Barta's bound for the Heisenberg model on a 12-site fragment of the honeycomb lattice

For 12 spins 1/2, H = Σ Sᵢ·Sⱼ over 12 bonds: 1–2, 2–3, 3–4, 3–6, 4–7, 5–8, 6–9, 7–8, 7–10, 9–10, 9–11, 11–12. Bound the lowest energy E with total Sᶻ = 0, and the step from E to the lowest energy with Sᶻ = 1.

Bounds are rounded outwards (lower ones down, upper ones up) unless marked “about”. Errors and the step's range come from the printed bounds.

Rotating the sublattice {1,3,5,7,9,12} by π about z (Marshall) makes every exchange element −1/2, so E ≥ min Hψ/ψ for any ψ > 0 on the 924 configurations with 6 spins down. By Lieb–Mattis the ground state has spin (6 − 6)/2 = 0, so E is its energy. If a counts antiparallel bonds, ψ = 1 has Hψ/ψ = 3 − a. As a is at most 12 and averages 12×2×6×6/(12×11) = 72/11, −9 ≤ E ≤ −3.545.

Take ψ = tᵃ with t = 1.38. Exchanging an antiparallel bond's spins adds −½t^(the change in a) to the diagonal energy. The worst configuration at each a:
a | configurations | down spins of the worst | Hψ/ψ
12 | 2 | {2,4,6,8,10,11} | −3 − ½(3t⁻¹ + 9t⁻³) ≥ −5.800
11 | 6 | {1,3,5,7,9,11} | −2.5 − ½(t + 4t⁻¹ + 6t⁻³) ≥ −5.781
10 | 18 | {2,3,5,7,9,11} | −2 − ½(2t + 5t⁻¹ + 3t⁻³) ≥ −5.763
9 | 86 | {1,4,5,6,7,11} | −1.5 − ½(3t + 6t⁻¹) ≥ −5.744
8 | 168 | {1,4,6,7,8,11} | −1 − ½(t³ + 3t + 4t⁻¹) ≥ −5.834
7 | 180 | {2,3,4,5,9,11} | −0.5 − ½(t³ + 5t + t⁻¹) ≥ −5.627
6 | 210 | {2,3,4,7,8,11} | −½(2t³ + 3t + t⁻¹) ≥ −5.061
5 | 162 | {2,3,5,6,9,10} | 0.5 − ½(3t³ + 2t) ≥ −4.823
4 | 54 | {2,3,4,6,7,8} | 1 − ½(2t³ + 2t) ≥ −3.009
3 | 38 | {1,2,3,5,6,8} | 1.5 − ½(3t³) ≥ −2.443
So E ≥ −5.834. Raising t worsens the row a = 8, and lowering it a = 12. Numerically, those values of a hold 17% and 12% of the true state's weight.

For comparison, H is the sum of the stars of 1 and 3 bonds around {1,3,5,7,9,12}, with the minima −(1 + 2)/4 and −(3 + 2)/4, so E ≥ −3×0.75 − 3×1.25 = −6.

The eigenvector certifies −5.38032 ≤ E ≤ −5.38031. Barta's and Rayleigh's bounds, each optimized, with parameters counted after symmetry and errors relative to that upper end:
  tᵃ (1 parameter): −5.819 (8.2%) and −5.019 (6.7%)
  a factor per bond (3 parameters): −5.646 (4.9%) and −5.292 (1.6%)
  + pairs at distance 2 (7 parameters): −5.612 (4.3%) and −5.349 (0.58%)
  + all pairs (12 parameters): −5.462 (1.5%) and −5.3761 (0.078%)
Rayleigh's best t is about 1.686, and at its unrounded value Barta's bound is about −8.4.

With 5 spins down, such functions give [−5.052, −4.891]. So by them alone the singlet–triplet gap lies between −5.052 + 5.3761 = 0.3241 and −4.891 + 5.462 = 0.571. That sector's eigenvector certifies [−4.90639, −4.90638], and the two eigenvectors narrow the difference to [0.47392, 0.47394].